A stack of three layers of electrons

Fermions with the Coulomb interaction fill parallel planes, each with density 1/(πr_s²) and a neutralizing background in that plane, with no tunnelling. In Hartree units, we bound the ground-state energy per particle, ε, for d = 0.8, 2 and 4.

Layer | Height z | Charge | r_s | Flavours | Principal masses
1 | 0 | −1 | 2 | 1 | 5, 10
2 | d | −1 | 2 | 4 | 2, 18
3 | 3d | −1 | 1.5 | 2 | 1, 5

Bounds on ε are rounded outwards (lower ones down, upper ones up). Gaps and the trial's gain come from the printed numbers.

A layer with ν flavours has kinetic energy at least t = 1/(ν m r_s²), and its Fermi sea has the exchange energy −8/(3π√ν r_s), with m the masses' geometric mean and exchange reduced by the ellipse. From above, each layer is independently a sea, a polarized sea or a crystal (a polarized determinant of Gaussians on a triangular lattice). Let x be its share of the particles.

Layer | Share x | t | Exchange | Best state | Kinetic | Potential
1 | 9/34 | 0.0354 | −0.421 | crystal | 0.0649 | −0.4871
2 | 9/34 | 0.0104 | −0.197 | crystal | 0.0997 | −0.4716
3 | 16/34 | 0.0994 | −0.385 | polarized | 0.1988 | −0.5438
So Σxt = 0.0589 and ε ≤ −0.372.

From below (Onsager, Lieb–Narnhofer), smear each charge of layer i, and its background, over a ball of radius Rᵢ, and let zᵢⱼ be the layers' distances. By Newton's theorem that can only lower repulsion. The smeared energy is positive, once the self-energies 3x/(5R) are added. A sheet's potential is −2πn|z|, so unsmearing the backgrounds costs xᵢ⟨|zᵢⱼ + h − h′| − zᵢⱼ⟩/r_s,j² for each ordered pair of layers, h and h′ being heights in their balls. Within a layer that's 18xR/(35r_s²). For hollow shells 3/5 and 18/35 become 1/2 and 2/3.

d = 0.8 | 1 | 2 | 3
R | 1.61 | 1.49 | 1.52
R/r_s | 0.81 | 0.75 | 1.0
self-energy | 0.0986 | 0.1066 | 0.1858
own background | 0.0548 | 0.0507 | 0.1635
The overlap 1–2 (1.61 + 1.49 > 0.8) costs 0.0309, 2–3 (1.49 + 1.52 > 1.6) costs 0.0068 and 1–3 (1.61 + 1.52 > 2.4) costs 0.0003. So ε ≥ 0.0589 − 0.3910 − 0.2690 − 0.0380, which certifies −0.640.

d = 2 | 1 | 2 | 3
R | 1.93 | 1.93 | 1.62
R/r_s | 0.97 | 0.97 | 1.1
self-energy | 0.0823 | 0.0823 | 0.1743
own background | 0.0657 | 0.0657 | 0.1743
The overlap 1–2 (1.93 + 1.93 > 2) costs 0.0056. So ε ≥ 0.0589 − 0.3389 − 0.3057 − 0.0056, which certifies −0.592.

d = 4 | 1 | 2 | 3
R | 2.16 | 2.16 | 1.62
R/r_s | 1.1 | 1.1 | 1.1
self-energy | 0.0735 | 0.0735 | 0.1743
own background | 0.0735 | 0.0735 | 0.1743
The overlap 1–2 costs less than 0.0001. So ε ≥ 0.0589 − 0.3213 − 0.3213 − 0.0001, which certifies −0.584.

ε ≥ | d = 0.8 | d = 2 | d = 4
equal shells | −0.670 (R = 1.22) | −0.620 (R = 1.42) | −0.616 (R = 1.48)
unequal shells | −0.669 | −0.617 | −0.610
unequal balls | −0.640 | −0.592 | −0.584
best gap/0.431, the trial's gain over Σxt | 62% | 51% | 49%